Sharing the kinetic energy among the terms of the potential 4 ln r + 4r³ + r⁴

In the continuum in three dimensions, H = −∇² + V(r) (ħ = 1, mass ½), with V(r) = 4 ln r + 4r³ + r⁴. Bound the lowest level E for ℓ = 0, ℓ = 1 and ℓ = 3 by splitting H into three one-term problems. Errors, in brackets, are relative to the kinetic energy.

Bounds are rounded outwards (lower ones down, upper ones up), and the scaled levels ε are rounded down. Errors come from the printed numbers.

Give each term a share x of T = −∇². The lowest level of a sum is at least the sum of the lowest levels, which by scaling are 4[ε − ½ ln(4/x)] for 4 ln r, 4^(2/5) x^(3/5) ε for 4r³ and x^(2/3) ε for r⁴. Each ε is the level for coefficients of unit size. It depends on λ, where the centrifugal term is (λ² − ¼)/r². Validated node counts bound ε from below. The best shares make ⟨T⟩ equal in the pieces' own ground states. Next, λ²/r² can have its own shares y, so that a piece's kinetic part is proportional to x(−d²/dr² − 1/(4r²)) + yλ²/r², and its own λ is λ√(y/x). The best y make the pieces agree on ⟨1/r²⟩ too. Moments are uncertified, as is a piece's slack, which is its energy in the true state minus its lowest level. Errors are measured from the middle of the true level's interval.

For ℓ = 0, λ = 0.5, and the true level has 4.47740 < E < 4.47741, ⟨T⟩ ≈ 4.96 and ⟨1/r²⟩ ≈ 6.89. With ε = 1.04433, 3.45056 and 3.79967, equal shares give −0.792 + 3.108 + 1.827, or E ≥ 4.14 (6.8%), and ⟨T⟩ ≈ 6.00, 5.59 and 3.65. Shares 0.406, 0.458 and 0.136 give −0.398 + 3.760 + 1.005, or E ≥ 4.36 (2.4%), with ⟨T⟩ ≈ 4.93, 4.93 and 4.93, and ⟨1/r²⟩ ≈ 8.01, 6.21 and 5.95. With both kinds of share:
term | x | y | own λ | ε | level | ⟨1/r²⟩ | share of slack
4 ln r | 0.33 | 0.536 | 0.63723 | 1.15019 | −0.3892 | 6.97 | 69%
4r³ | 0.51 | 0.364 | 0.42241 | 3.24912 | 3.7769 | 6.97 | 16%
r⁴ | 0.16 | 0.1 | 0.39528 | 3.48259 | 1.0264 | 6.99 | 15%
This sums to E ≥ 4.414 (1.3%), so y removes 46% of the error. The radial function exp(−½(r/b)²) has ⟨H⟩ ≈ 1.5/b² + 0.0729799 + 4 ln b + 9.02703b³ + 3.75b⁴. At b = 0.551 that is 4.94070 − 2.31110 + 1.51008 + 0.34565, so E ≤ 4.4854 (0.16%). The radial function exp(−½(r/b)^1.9) has ⟨H⟩ ≈ 1.37139/b² + 0.226984 + 4 ln b + 10.4335b³ + 4.59393b⁴. At b = 0.525 that is 4.97556 − 2.35044 + 1.50976 + 0.34900, so E ≤ 4.4839 (0.13%).

For ℓ = 1, λ = 1.5, and the true level has 11.07478 < E < 11.07479, ⟨T⟩ ≈ 8.18 and ⟨1/r²⟩ ≈ 2.16. With ε = 1.64114, 6.19185 and 7.10844, equal shares give 1.595 + 5.577 + 3.417, or E ≥ 10.58 (6.0%), and ⟨T⟩ ≈ 6.00, 10.0 and 6.83. Shares 0.245, 0.559 and 0.196 give 0.9790 + 7.6049 + 2.3985, or E ≥ 10.982 (1.1%), with ⟨T⟩ ≈ 8.16, 8.16 and 8.16, and ⟨1/r²⟩ ≈ 2.45, 2.09 and 2.03. With both kinds of share:
term | x | y | own λ | ε | level | ⟨1/r²⟩
4 ln r | 0.15 | 0.307 | 2.1459 | 1.89668 | 1.0199 | 2.17
4r³ | 0.62 | 0.521 | 1.3750 | 5.83616 | 7.6276 | 2.17
r⁴ | 0.23 | 0.172 | 1.2972 | 6.39958 | 2.4024 | 2.17
This sums to E ≥ 11.049 (0.32%), so y removes 72% of the error. The radial function r exp(−½(r/b)^2.1) has ⟨H⟩ ≈ 2.762372/b² + 1.22484 + 4 ln b + 15.4796b³ + 7.081025b⁴. At b = 0.581 that is 8.18333 − 0.94718 + 3.03590 + 0.80686, so E ≤ 11.0790 (0.052%).

For ℓ = 3, λ = 3.5, and the true level has 24.31408 < E < 24.31409, ⟨T⟩ ≈ 15.6 and ⟨1/r²⟩ ≈ 0.973. With ε = 2.28414, 12.2734 and 14.9234, equal shares give 4.17 + 11.05 + 7.17, or E ≥ 22.3 (13%), and ⟨T⟩ ≈ 6.00, 19.9 and 14.3. Shares 0.128, 0.613 and 0.259 give 2.25252 + 15.93181 + 6.06365, or E ≥ 24.247 (0.43%), with ⟨T⟩ ≈ 15.6, 15.6 and 15.6, and ⟨1/r²⟩ ≈ 1.06, 0.967 and 0.949. With both kinds of share:
term | x | y | own λ | ε | level | ⟨1/r²⟩
4 ln r | 0.064 | 0.148 | 5.3224 | 2.64362 | 2.30415 | 0.973
4r³ | 0.636 | 0.605 | 3.4136 | 11.9978 | 15.92208 | 0.974
r⁴ | 0.3 | 0.247 | 3.1758 | 13.5658 | 6.07938 | 0.973
This sums to E ≥ 24.3056 (0.054%), so y removes 87% of the error. The radial function r³ exp(−½(r/b)^2.2) has ⟨H⟩ ≈ 5.691701/b² + 2.33017 + 4 ln b + 28.90367b³ + 15.27212b⁴. At b = 0.604 that is 15.60157 + 0.31345 + 6.36889 + 2.03258, so E ≤ 24.3165 (0.015%).